A lower bound worked in full for HSO⁺, (4e, 3o)

The model geometry is Cs, with these bond lengths in Å: S–O 1.45; S–H 1.40. Angle: H–S–O 104°. H is the Coulomb Hamiltonian of 4 electrons in the 3 natural orbitals of a ¹A′ CASSCF/def2-SVP solution, with 10 inner orbitals (9 a′, 1 a″) kept full.

Orbitals (Cs labels; main atomic weights):
1 (a′): σ*(S–O); O 2s 44%, S 3s 30%
2 (a″): π(S–O); O 2p 54%, S 3p 45%
3 (a″): π*(S–O); S 3p 53%, O 2p 46%

With E_pq = Σ_σ a†_pσ a_qσ, and leaving out the constant energy of the nuclei and inner orbitals, H = Σ h_pq E_pq + ½ Σ (pq|rs)(E_pq E_rs − δ_qr E_ps). The integrals below, rounded to whole millihartrees (mEh), define this finite model, whose lower bounds say nothing about the continuum. Those not related to them by permutation symmetry are zero.
h₁₁ = −2627, h₂₂ = −2268, h₃₃ = −2007, h₂₃ = 260
(11|11) = 524, (22|22) = 511, (33|33) = 527, (11|22) = 467, (11|33) = 489, (22|33) = 508
(12|12) = 49, (13|13) = 76, (23|23) = 178
(11|23) = −94, (12|13) = −19, (22|23) = −88, (23|33) = −87

Enclose its lowest singlet energy E by a trial state and a certificate short enough to check.

Energy bounds are rounded outwards (lower ones down, upper ones up), and floors on eigenvalues are rounded down. Gaps come from the printed energies.

The determinant Φ with occupations |220⟩ has E₀ = 2h₁₁ + 2h₂₂ + (11|11) + (22|22) + 4(11|22) − 2(12|12) = −6985. These orthogonal functions have its spin:
E₃₂²Φ/2, with coupling to Φ (23|23) = 178, lies −2h₂₂ + 2h₃₃ − (22|22) + (33|33) − 4(11|22) + 4(11|33) + 2(12|12) − 2(13|13) = 572 above it
E₃₁²Φ/2, with coupling to Φ (13|13) = 76, lies −2h₁₁ + 2h₃₃ − (11|11) + (33|33) − 4(11|22) + 4(22|33) + 2(12|12) − 2(23|23) = 1149 above it
On Φ and these, H − E₀ has the lower triangle [0; 178, 572; 76, 49, 1149]. The coefficients 1, −0.28, −0.05 give E ≤ −6985 − 58.1907/1.0809 ≤ −7038.83. Full CI, which is numerically exact, gives E ≤ −7038.841, so the correlation energy E₀ − E is 53.841 mEh.

On 4 electrons, H is a sum over pairs of K = (h + h′)/3 + v, where h and h′ act on the pair's two electrons and v is their repulsion. A singlet has on average 3 singlet and 3 triplet pairs. Each costs at least K's lowest eigenvalue for its spin (the D condition). The normalized pair 11 has 2×(−2627)/3 + 524 = −1227.3, and 12 has (−2627 − 2268)/3 + 467 ± 49. Here are K's blocks, as rounded lower triangles, each with a floor on its eigenvalues that was proved by exact elimination.
Singlet 11, 22, 23, 33: [−1227.3; 49.0, −1001.0; −26.9, −1.9, −739.0; 76.0, 178.0, −0.5, −811.0] ≥ −1244.0
Singlet 12, 13: [−1115.7; −26.3, −979.7] ≥ −1120.7
Triplet 12, 13: [−1213.7; 11.7, −1131.7] ≥ −1215.4
Triplet 23: −1095.0
So E ≥ −3×1244.0 − 3×1215.4 = −7378.2, a gap of 630% of the correlation energy.

Holes give the Q condition. The full shell has the Fock elements F₁₁ = −2627 + 524 + 2×467 − 49 + 2×489 − 76 = −316, F₂₂ = −2268 + 511 + 2×467 − 49 + 2×508 − 178 = −34, F₃₃ = −2007 + 527 + 2×489 − 76 + 2×508 − 178 = 260 and F₂₃ = −84, and the energy tr(h + F) = −6992. Its 2 holes have −F for h and the same repulsion, and form one singlet pair.
Singlet 11, 22, 23, 33: [1156.00; 49.00, 579.00; −26.87, −5.66, 460.00; 76.00, 178.00, −4.24, 7.00] ≥ −46.85
Singlet 12, 13: [866.00; −29.00, 621.00] ≥ 617.61
So E ≥ −6992 − 46.85 = −7038.85, which is exact but for rounding, since any state of one pair is allowed.